Free energy of the hard-core lattice gas on the square lattice with two types of bond

The infinite square lattice has sites A and B in each cell (x,y). With a bare letter meaning cell 0, the bonds of type 1 are the translates of A–A(0,1) and A–B; those of type 2 are the translates of A–B(−1,0) and B–B(0,1). Each site holds n = 0 or 1 particles. The Boltzmann weight has a factor (1 − nᵢnⱼ) for each bond of type 1 and (6/5)^(nᵢnⱼ) for each bond of type 2. Z sums these weights on a box of N sites with free boundaries. Bound p = lim (ln Z)/N, which is −βf per site.

Bounds are rounded outwards (lower ones down, upper ones up). Gaps and percentages come from the printed numbers, unless stated otherwise.

Give the states 0, 1 independent probabilities (1, 0) on A; (4/9, 5/9) on B, which breaks no exclusion. By Gibbs–Bogoliubov, p is at least any state's entropy plus its mean log weight, here 0.3435 + (25/162) ln(6/5), so p ≥ 0.3716.

Order the sites by y, then x, then letter, and write the weight as a product of one factor W per site, which depends on that site and on a few earlier ones, its shield. Summing over the last site turns its W into a number R(shield), and so on backwards, so each site multiplies Z by between min R and max R. Moving a positive factor from some sites in one W to their translates in another leaves p unchanged, and can make R more even. Each site is numbered 0, and its shield 1, 2, … is the first k of its list.
A: B(−1,0), A(0,−1), B(0,−1), A(1,−1), A(−1,0), B(1,−1), A(2,−1), A(−2,0), B(−2,0), B(2,−1), A(3,−1), A(−3,0), B(−3,0)
B: A, B(0,−1), A(1,−1), B(1,−1), A(2,−1), A(−1,0), B(−1,0), B(2,−1), A(3,−1), A(−2,0), B(−2,0), B(3,−1), A(4,−1)
States that break an exclusion within the shield cannot occur, and are left out.

With nothing moved, only the sites that interact with site 0 matter.
A: W = (1 − n₀n₂) · (6/5)^(n₀n₁), so R(00) = 2, R(01) = R(11) = 1, R(10) = 1 + 6/5 = 11/5.
B: W = (1 − n₀n₁) · (6/5)^(n₀n₂), so R(00) = 2, R(01) = 1 + 6/5 = 11/5, R(10) = R(11) = 1.
Hence 1 × 1 ≤ e^(2p) ≤ 11/5 × 11/5, and 0.000 ≤ p ≤ 0.789.

At k = 2, move factors from 2 of A to 0 of A; 1 of A to 0 of B; 1 of B to 0 of A and 2 of B to 0 of B.
A: W = (1 − n₀n₂) · (6/5)^(n₀n₁) · (19/26)^(n₀ − n₂) · (39/40)^n₁ · (11/24)^n₀, so R(00) = 1 + 0.335 = 1.335, R(01) = 1.368, R(10) = 0.975 + 0.392 = 1.367, R(11) = 1.334.
B: W = (1 − n₀n₁) · (6/5)^(n₀n₂) · (40/39)^n₀ · (24/11)^n₁ · (21/20)^(n₀ − n₂), so R(00) = 1 + 14/13 = 27/13, R(01) = 20/21 + 16/13 = 596/273, R(10) = 24/11, R(11) = 160/77.
Hence, rounding outwards, 1.334 × 27/13 ≤ e^(2p) ≤ 1.369 × 596/273, and 0.509 ≤ p ≤ 0.548.

At k = 3, move factors from 2 of A to 0 of A; 1 of A to 0 of B; 3 of A to 0 of B; 1 of B to 0 of A; 2 of B to 0 of B and 1,2 of B to 0,3 of A.
A: With the exclusion already obeyed on 2–3, W = (1 − n₀n₂) · (6/5)^(n₀n₁) · (29/40)^(n₀ − n₂) · (39/40)^n₁ · (41/40)^n₃ · (19/40)^n₀ · (19/21)^(n₀n₃), so R(000) = 1 + 0.344 = 1.344, R(001) = 1.025 + 0.319 = 1.344, R(010) = 1.379, R(100) = 0.975 + 0.403 = 1.378, R(101) = 0.999 + 0.374 = 1.373, R(110) = 1.345.
B: W = (1 − n₀n₁) · (6/5)^(n₀n₂) · (40/39)^n₀ · (40/41)^n₀ · (40/19)^n₁ · (21/19)^(n₀ + n₁n₂ − n₂), so R(000) = R(001) = 1 + 1.106 = 2.106, R(010) = R(011) = 0.905 + 1.201 = 2.106, and otherwise R = 2.105.
Hence, rounding outwards, 1.344 × 2.105 ≤ e^(2p) ≤ 1.380 × 2.106, and 0.519 ≤ p ≤ 0.534.

Next, arbitrary moved factors are optimized for each side separately, the lower one by a local search. The upper bound is then the Markov entropy decomposition, which replaces the entropy per site by that of a site given its shield. Gaps are relative to Δ ≈ 0.526, the midpoint of the best bounds.
k | shield states | p ≥ | p ≤ | gap/Δ | time
2 | 8 | 0.518 | 0.534 | 3.0% | 0.2 s
3 | 14 | 0.5248 | 0.5280 | 0.61% | 0.2 s
4 | 24 | 0.52534 | 0.52599 | 0.12% | 0.2 s
5 | 42 | 0.52561 | 0.52582 | 0.040% | 0.2 s
7 | 126 | 0.525709 | 0.525733 | 0.0046% | 0.3 s
9 | 378 | 0.5257181 | 0.5257216 | 0.00067% | 0.5 s
11 | 1,134 | 0.52571949 | 0.52571990 | 7.8×10⁻⁵% | 3 s
13 | 3,402 | 0.525719686 | 0.525719750 | 1.2×10⁻⁵% | 32 s

Adding B(0,−1) for A and A(1,−1) for B at k = 3 divides the gap by 5.0, while adding A(−1,0) for A and A(2,−1) for B at k = 5 removes 68% of it. The Bethe approximation, 0.5269, lies 0.22% of Δ above the best upper bound. At k = 9, the upper bound is 0.789 with nothing moved, 0.53381 with one-site factors, 0.5257567 with pairs, 0.5257218 with triples and 0.5257216 with four-site factors, as with all factors. Leaving one site that doesn't interact with site 0 out of a k = 9 shield raises the unrounded upper bound by these shares of Δ: for A, B(0,−1) 1.1%, A(1,−1) 0.20%, A(−1,0) 0.026%, B(1,−1) 0.014%, A(2,−1) 0.0019%, A(−2,0) under 0.001%, B(−2,0) under 0.001%; for B, A(1,−1) 0.42%, B(1,−1) 0.043%, A(2,−1) 0.0058%, A(−1,0) 0.0045%, B(−1,0) 0.0018%, B(2,−1) under 0.001%, A(3,−1) under 0.001%.

The local distribution that attains the k = 13 upper bound has, uncertified, ⟨nᵢnⱼ⟩ = 0.141 on type 2 and ⟨nᵢ⟩ = 0.320, against 0.154 and 0.278 in the product state. With an added weight w^(nᵢ) for each site, w = 500/501 gives p ≤ 0.525080271 and w = 501/500 gives p ≤ 0.526359682. As p is convex in ln w, with slope ⟨nᵢ⟩, chords to p ≥ 0.525719686 prove 0.32002 ≤ ⟨nᵢ⟩ ≤ 0.32032, averaged over sites.